Temple's bound for an electron and 3 charges in a line

Centres 1–3, of charges −0.25, 2, −0.25, are fixed on the z axis at −3, 0 and 3. An electron in ℝ³, at distances r₁, r₂, r₃ from them, has H = −½Δ + 0.25/r₁ − 2/r₂ + 0.25/r₃ in atomic units. We enclose its ground energy E from a trial function's mean ⟨H⟩ and variance σ².

Bounds are rounded outwards (lower ones down, upper ones up), and gaps come from the printed numbers. Each basis's ⟨H⟩ and Eckart's numerator are rounded up, and ρ and Eckart's denominator down.

The point group D∞h makes the sites within {1,3} equivalent. The distances, which the sums use unrounded, are
site | to 1 | to 2 | to 3 | others' charge/distance, summed | ⟨H⟩ in its 1s orbital
1 | 0 | 3 | 6 | 0.625 | –
2 | 3 | 0 | 3 | −0.167 | −1.83

The ground state has no node, so the group leaves it unchanged, and all trial functions below are invariant too. If ρ is at most the next level of that symmetry, then ⟨(H−E)(H−ρ)⟩ ≥ 0, so E ≥ ⟨H⟩ − σ²/(ρ − ⟨H⟩) once ⟨H⟩ < ρ. Birman–Schwinger with N Sturmian shells on each of the 3 sites and a bounded tail certifies these floors under the first three such levels:
N | lowest | second | third | time
2 | −2.00 | −0.414 | −0.223 | 8 ms
4 | −1.93 | −0.380 | −0.153 | 9 ms
6 | −1.88 | −0.373 | −0.151 | 10 ms
8 | −1.86 | −0.368 | −0.150 | 10 ms
12 | −1.85 | −0.363 | −0.148 | 30 ms
20 | −1.837 | −0.3589 | −0.1459 | 0.2 s
So take ρ = −0.359.

As a first trial function u, add up
3e^(−0.4r₂²) + 10e^(−2r₂²) + 7e^(−12r₂²).
With T = −½Δ and V = T − H, normalized u has ⟨T⟩ = 1.85, ⟨V⟩ = 3.66, ‖Tu‖² = 12.53, 2⟨Tu,Vu⟩ = 32.55 and ⟨V²⟩ = 26.70. So ⟨H⟩ is in [−1.82, −1.81] and σ² = ‖Hu‖² − ⟨H⟩² ≈ 12.53 − 32.55 + 26.70 − 3.28, from unrounded integrals, is at most 3.41, which gives E ≥ −1.82 − 3.41/1.451 ≥ −4.18.

Now give each site Gaussians with exponents 0.1×2.5ʲ, j = 0–31 for s, 1–10 for p, 1–6 for d and 2–4 for f, and keep their combinations of that symmetry; the interval integrals take 0.8 s. Temple uses the Ritz vector, and Lehmann's bound is Temple's maximized over the basis, which grows in j or in angular momentum, whichever gives the smaller σ². The split is the percentage of σ² within 0.06 of a site, from 0.06 to 0.6, and beyond 0.6 (uncertified).
basis | size | ⟨H⟩ | σ² ≤ | split | Temple | Lehmann | its gap/(−E)
s, j≤3 | 8 | −1.662 | 4.08 | 40/53/7 | −4.80 | −1.92 | 14%
s, j≤6 | 14 | −1.8283 | 2.88 | 88/12/<1 | −3.789 | −1.916 | 4.8%
s, j≤10 | 22 | −1.8333 | 0.571 | 99/1/<1 | −2.221 | −1.904 | 3.9%
s, j≤15 | 32 | −1.8333 | 0.0597 | 100/<1/<1 | −1.874 | −1.861 | 1.5%
s, j≤20 | 42 | −1.83335 | 0.00619 | 98/<1/2 | −1.8376 | −1.8374 | 0.22%
s, j≤25 | 52 | −1.833351 | 0.000742 | 83/1/16 | −1.83386 | −1.83385 | 0.027%
s, j≤31 | 64 | −1.833351 | 0.000171 | 25/7/68 | −1.83347 | −1.83346 | 0.0059%
sp, j≤31 | 74 | −1.8333644 | 0.000153 | 29/9/62 | −1.833469 | −1.833455 | 0.0049%
spd, j≤31 | 86 | −1.8333777 | 9.36×10⁻⁵ | 46/10/44 | −1.833442 | −1.833434 | 0.0031%
spdf, j≤31 | 89 | −1.8333781 | 8.98×10⁻⁵ | 47/10/43 | −1.833440 | −1.833433 | 0.0030%
In the last row Temple's bound is 8.98×10⁻⁵/1.47 ≈ 6.1×10⁻⁵ under ⟨H⟩, and beats the Sturmian floor −1.837.

Raising the top exponent from 93132 to 9.1×10⁶ divides σ² by 9.6 and lifts Temple's bound by 0.036, while the unrounded ⟨H⟩ moves by 2×10⁻⁸. A missing cusp costs variance in proportion to (charge × ψ)² at the site. The best ψ has |ψ| = 0.0031 at {1,3} and |ψ| = 1.6 at {2}, which, counting every site, predicts shares of <1% and 100%; within 0.06 of the sites, the row s, j≤15 has <1% and 100%. In the row s, j≤3, Lehmann's vector cuts Temple's error, measured from −1.8333781, 34-fold although only 13% of it is the wanted state; 87% is the last row's second Ritz state, at −0.352.

Leaving out some of the 89 functions moves the two unrounded bounds as follows:
left out | ⟨H⟩ rises by | Lehmann falls by
j>10 | 2.3×10⁻⁵ | 0.063
exponents up to 0.25 | 0.0030 | 0.0010
p | 1.0×10⁻⁶ | 9.7×10⁻⁷
d | 1.2×10⁻⁵ | 1.8×10⁻⁵
f | 3.8×10⁻⁷ | 1.0×10⁻⁶
those on {1,3} | 3.5×10⁻⁶ | 6.7×10⁻⁶
those on {2} | 0.90 | 0.54

With ρ = −0.414 from N = 2, Temple's last gap would be 6.3×10⁻⁵ in place of 6.1×10⁻⁵. Lehmann's method with two levels under ρ = −0.146 gives E ≥ −1.833426. Its floor for the second level of this symmetry is no better than the Sturmian one, which, with the second Ritz value, puts that level in [−0.3589, −0.3519], which is [1.4744, 1.4816] above E. By Eckart's inequality, at most (⟨H⟩ − E)/(ρ − E) ≤ 4.8×10⁻⁵/1.47 ≤ 3.3×10⁻⁵ of the last Ritz vector's squared norm lies outside the true state. Altogether −1.833426 ≤ E ≤ −1.8333781.